Heat-bath dynamics of the paths of a 3-state Markov chain

A doubly infinite sequence of the letters a, b, c is a stationary Markov chain, whose transition matrix is [[3,2,1], [4,1,1], [3,2,1]]/6. At rate 1 each site is redrawn given all the others. Bound the generator's gap Δ in equilibrium.

All bounds are rounded outwards (lower ones down, upper ones up). The percentage width comes from the printed bounds, as does the percentage after “at least”, which is rounded down.

Minus the generator is H = Σhᵢ, with projectors hᵢ = 1 − (conditional average over site i). In each context, with a dot for that site, the odds of a:b:c are
9:8:3 in a·a c·a
3:1:1 in a·b c·b
3:2:1 in a·c c·c
12:4:3 in b·a
8:1:2 in b·b
4:1:1 in b·c

Path coupling gives Δ ≥ κ if a one-site difference between two copies always heals faster, by κ, than it spreads. The difference heals at rate 1, and spreads at the total variation by which it shifts a neighbour's law. When the site beyond is a, b, c, that is:
difference | left | right | worst total
a/b | 1/5, 25/209, 1/5 | 18/95, 7/55, 1/6 | 37/95
a/c | 1/15, 5/114, 1/15 | 0, 0, 0 | 1/15
b/c | 2/15, 5/66, 2/15 | 18/95, 7/55, 1/6 | 92/285
So κ = 1 − 37/95 = 58/95.

On 2 free sites (in parentheses) between fixed ones, the slowest blocks of H are
a(aa,ab,ac,ba,bb,bc,ca,cb,cc)a (and 1 more with this spectrum): [[1254,−456,−171,−456,0,0,−171,0,0], [−513,1140,−171,0,−228,0,0,−228,0], [−513,−456,1539,0,0,−380,0,0,−190], [−513,0,0,1104,−240,−180,−171,0,0], [0,−684,0,−720,1812,−180,0,−228,0], [0,0,−570,−720,−240,1720,0,0,−190], [−513,0,0,−456,0,0,1596,−456,−171], [0,−684,0,0,−228,0,−513,1596,−171], [0,0,−570,0,0,−380,−513,−456,1919]]/1140, characteristic polynomial x(x − 1)²(x − 2)⁴(1900x² − 3800x + 1829), eigenvalues 0, 0.807, 1 (×2), 1.19, 2 (×4)

A short certificate, checked exactly, is M = {h₁,h₂} + ΣᵢΣ_P aᵢ(P) Pᵢ ≥ 0, where h = ΣP, with one projector P for each context:
context | a₁, a₂ | 1 − Σa
a·a | 0.18, 0.18 | 0.64
a·b | 0.25, 0.11 | 0.64
a·c, c·a, c·c | 0.2, 0.16 | 0.64
b·a | 0.11, 0.25 | 0.64
b·b, b·c | 0.15, 0.21 | 0.64
c·b | 0.26, 0.1 | 0.64
The anticommutators have total weight 1 at distance 1, as in H², and farther terms commute and have products ≥ 0. So the translates of M add up to at most H² − 0.64H, and Δ ≥ 0.64.

The transfer matrix on a, b, c is [[3,2,1], [4,1,1], [3,2,1]]/6. From (6x + 1)x(x − 1) = 0 its top eigenvalue is 1, with left vector (23, 12, 7) and right (1, 1, 1). So P(aa) = 23/84, P(ab) = 23/126, P(ac) = 23/252, P(ba) = 4/21, P(bb) = 1/21, P(bc) = 1/21, P(ca) = 1/12, P(cb) = 1/18, P(cc) = 1/36.

Upper bounds. A test function Σₓe^(ikx)uₓ gives Δ ≤ f/S, its Dirichlet form over its variance, per site. Below, [w] is 1 where the string w occurs and 0 elsewhere. For u = [b] at k = π, f sums probability × rate × |change|² over one direction of each move that contributes: a(b→a)a 23/189 × 9/20 × 1; a(b→a)b 23/756 × 3/5 × 1; a(b→a)c 23/756 × 1/2 × 1; a(c→b)a 23/504 × 2/5 × 1; a(c→b)b 23/756 × 1/5 × 1; a(c→b)c 23/1512 × 1/3 × 1; b(b→a)a 2/63 × 12/19 × 1; b(b→a)b 1/126 × 8/11 × 1; b(b→a)c 1/126 × 2/3 × 1; b(c→b)a 1/42 × 4/19 × 1; b(c→b)b 1/63 × 1/11 × 1; b(c→b)c 1/126 × 1/6 × 1; c(b→a)a 1/27 × 9/20 × 1; c(b→a)b 1/108 × 3/5 × 1; c(b→a)c 1/108 × 1/2 × 1; c(c→b)a 1/72 × 2/5 × 1; c(c→b)b 1/108 × 1/5 × 1; c(c→b)c 1/216 × 1/3 × 1. S is the Fourier sum of the covariances at all distances, and both come from unrounded values. The best few distinct bounds from each length of string, with k the best multiple of π/2 or π/3 for each u:
u | mean | covariance at distance 0, 1, … | k | S | f | Δ ≤
[a] | 23/42 | 437/1764, −23/882, 23/5292 | π | 391/1260 | 0.2386 | 0.769
[b] | 2/7 | 10/49, −5/147, 5/882 | π | 2/7 | 0.1923 | 0.674
[a] − [b] | 11/42 | 1349/1764, −53/441, 53/2646 | π | 1327/1260 | 0.723 | 0.687
[b] − [c] | 5/42 | 773/1764, −37/882, 37/5292 | π | 97/180 | 0.4231 | 0.786
[ab] | 23/126 | 0.149, −529/15876, 115/15876 | π | 529/2268 | 976/4455 | 0.940
[ba] | 4/21 | 68/441, −16/441, 8/1323 | π | 76/315 | 0.2234 | 0.926
[aba] | 23/189 | 0.107, −529/35721, 437/35721 | π | 598/3645 | 0.171 | 1.05
[bab] | 4/63 | 236/3969, −16/3969, 40/3969 | π | 52/567 | 0.115 | 1.26
Optimizing u on 2, 3, 4, 5 sites (6, 18, 54, 162 parameters, 0.1 s) gives Δ ≤ 0.66832, 0.667710, 0.667710, 0.667710 at k = π.

Lower bounds. Let εₘ be the least nonzero level of m consecutive terms with the worst fixed boundary. Terms more than 1 apart commute, so their products are ≥ 0, and ‖h‖ ≤ 1. Squaring the block and adding its translates, as Knabe did, then gives Δ ≥ (mεₘ − 1)/(m − 1). Gosset and Mozgunov's weights j(m + 1 − j) on the terms give (25/18)(ε₃ − 3/10) at m = 3. More flexibly, a semidefinite program makes Σᵢⱼhᵢhⱼ/(m − |i − j|) − γΣhᵢ/m + Y⊗1 − 1⊗Y ≥ 0 on the block, where Y acts on the excited states of m − 1 terms, within each class of strings that they connect. Over all translates Y cancels and only distant products are missing, so H² ≥ γH and Δ ≥ γ.
m | largest matrix | εₘ ≥ | that boundary | Knabe | Gosset–Mozgunov | unknowns in Y | γ | seconds
2 | 9 | 0.8066 | a…a | 0.6132 | 0.6132 | 27 | 0.657 | 0.03
3 | 27 | 0.7490 | a…a | 0.6235 | 0.623 | 324 | 0.66707 | 0.09
4 | 81 | 0.7213 | a…a | 0.6284 | 0.620 | 3159 | 0.667706 | 8
5 | 243 | 0.7058 | a…a | 0.632 | 0.615 | – | not run | 0.2

What mattered at m = 3. Each version of that inequality is limited by a worst block state (uncertified), whose products at distance 0, 1, … add up to about the best γ, in units of its energy. With Y = 0 it has 25, 50, 25% of its energy on successive terms (averaged over degenerate states), whereas Y forces equal shares.
version | % of its energy in the leading contexts | products by distance | γ
Y = 0 | a·a: 39, c·a: 18, b·a: 13, a·b: 10, the rest: 20 | 1.000, −0.377, 0.001 | 0.624
no products beyond distance 1 | a·a: 36, b·a: 14, a·b: 13, c·a: 11, the rest: 26 | 1.000, −0.342 | 0.6583
full | a·a: 37, b·a: 14, a·b: 13, c·a: 11, the rest: 25 | 1.000, −0.334, 0.001 | 0.66707

So 0.667706 ≤ Δ ≤ 0.667710, a width of under 0.001% of the upper bound. The level ε₅ exceeds Δ by at least 5.7%.